Ground state of 17 particles with the Yukawa repulsion exp(−4r)/r in a hard-walled ball

17 identical classical particles are confined to the ball ρ ≤ 1 in 3 dimensions. Each of the 136 pairs adds v = exp(−4r)/r, with r the straight-line distance. Enclose the lowest energy E₀ over all configurations.

Bounds are rounded outwards (lower ones down, upper ones up). Gaps come from the printed bounds.

The tangent in r² at r = 1.46 gives v ≥ 0.0088062 − 0.0031966r² (rounded outwards). All points lie in a ball of squared radius 1, so Σ_pairs r² ≤ 289, and E₀ ≥ 0.27.

The best of 600 numerical descents (point group D5h), with its particles grouped by ρ, and with distances and energies from the unrounded positions:
particles | ρ | nearest r | Σv within
17 | 1 | 0.85 to 0.88 | 1.544
The total, verified and rounded up, gives E₀ ≤ 1.544.

Let K(x, x′) = Σ_m K_m(ρ, ρ′) P_m(cos γ), with Legendre polynomials of the angle γ at the centre. If each K_m is a positive semidefinite form in a few functions of ρ, then Σ_ij K, with i = j included, is a sum of squares. Subtracting it and sharing the one-body terms among the pairs gives E₀ ≥ 136 min [v − 2K(x, x′) + W(x) + W(x′)] with W = −K(x, x)/16. With functions adapted to the trial configuration above, a semidefinite program picks K at sampled positions, and the minimum is then bounded rigorously on small cells that cover all positions. Its dual, the relaxed optimum, is a pair distribution that no configuration need have. The table gives its (uncertified) particle count and mean ρ. Gaps are relative to 17a|v′(a)| = 2.92, with a = 0.851 the median nearest distance.
functions for m = 0, 1, … | relaxed optimum | lower bound | gap | seconds
2 1 1 | 17 at 1 | 0.615 | 32% | 5.1
3 2 1 1 1 | 17 at 1 | 1.342 | 6.9% | 5.6
4 3 2 2 1 1 1 | 17 at 1 | 1.500 | 1.5% | 6.1
5 3 3 2 2 1 1 1 1 0 1 | 17 at 1 | 1.500 | 1.5% | 7.7
5 4 3 3 2 2 2 1 1 1 1 1 1 | 17 at 1 | 1.507 | 1.3% | 7.3

A harmonic costs nothing on a thin shell where its own sum vanishes. On the trial's largest row, the unrounded angles give Σ_ij P_m(cos γ) = 0, 0.03, 0, 0.09, 1.87, 3.18, 64.74, 34.01, 0.04, 14.31, 3.74, 5.04 for m = 1 to 12. Of the best kernel's gap of 0.037 (with shares from unrounded values), 67% is the trial's Σ_ij K, led by m = 5 (33%), m = 6 (14%), m = 10 (12%) and m = 4 (4%). Passing from sampled positions to whole cells loses 2%, and the rest is pairs above the minimum.

In all, 1.507 ≤ E₀ ≤ 1.544, a gap of 1.3% against the tangent's 44%.